A semiclassical series with a proved remainder for a deep well on the line

(a) A particle on the line has H = −d²/dx² + V with V = g²F² and F = e^x − 1 + 4e^(−x) − 4e^(−2x) (ħ²/2m = 1). E₀ is its lowest energy. Enclose E₀ for every g > 0.
(b) As in (a), with F = 3e^x − 3 + 4e^(−x) − 4e^(−2x).

Bounds are rounded outwards (lower ones down, upper ones up). Percentage gaps come from the rounded numbers as printed.

(a) Put y = e^(−x) > 0, so that y′ = −y.

If exp(−∫W) decays, E₀ lies between the extremes of the local energy U = V + W′ − W². With W = gF + W₁, U = g(F′ − 2FW₁) + A, where A = W₁′ − W₁². F grows while the corrections stay bounded, so the decay is assured.

Here F′ = 8y² − 4y + 1/y, which is 5 where F = 0. W₁ = −(8y² + 4y − 1)/(2(4y² + 1)) makes the bracket equal to that everywhere, and A = −(64y⁴ + 96y³ − 48y² − 16y + 1)/(4(4y² + 1)²). Now
  (4y² + 1)²(A + 11/8) = 6y⁴ − 24y³ + 23y² + 4y + 9/8 = 6(y² − 2y − 1/4)² + 2(y − 1/2)² + 1/4 ≥ 0
  (4y² + 1)²(3/4 − A) = 28y⁴ + 24y³ − 6y² − 4y + 1 = (y − 1/4)²(28y² + 38y + 279/28) + (9/7)(y − 13/24)² ≥ 0
so 5g − 11/8 ≤ E₀ ≤ 5g + 3/4.

At three couplings, the last bounds on E₀ and their gap as a share of the energy itself are
g | lower | upper | numerical (uncertified) | gap
1 | 3.62 | 5.75 | 4.54 | 47%
4 | 18.62 | 20.75 | 19.17 | 11%
16 | 78.62 | 80.75 | 79.06 | 2.7%

(b) Here F′ = 8y² − 4y + 3/y, which is 7 where F = 0. W₁ = −(8y² + 4y − 3)/(2(4y² + 3)) makes the bracket equal to that everywhere, and A = −(64y⁴ + 96y³ − 176y² − 48y + 9)/(4(4y² + 3)²). Now
  (4y² + 3)²(A + 7/6) = 8y⁴/3 − 24y³ + 72y² + 12y + 33/4 = (8/3)y²(y − 9/2)² + 18y² + 12y + 33/4 ≥ 0
  (4y² + 3)²(3/4 − A) = 28y⁴ + 24y³ − 26y² − 12y + 9 = y(y − 1/2)²(28y + 52) + 19(y − 25/38)² + 59/76 ≥ 0
so 7g − 7/6 ≤ E₀ ≤ 7g + 3/4.

At three couplings, the last bounds on E₀ and their gap as a share of the energy itself are
g | lower | upper | numerical (uncertified) | gap
1/2 | 2.33 | 4.25 | 3.88 | 49%
2 | 12.83 | 14.75 | 14.33 | 13%
8 | 54.83 | 56.75 | 56.30 | 3.4%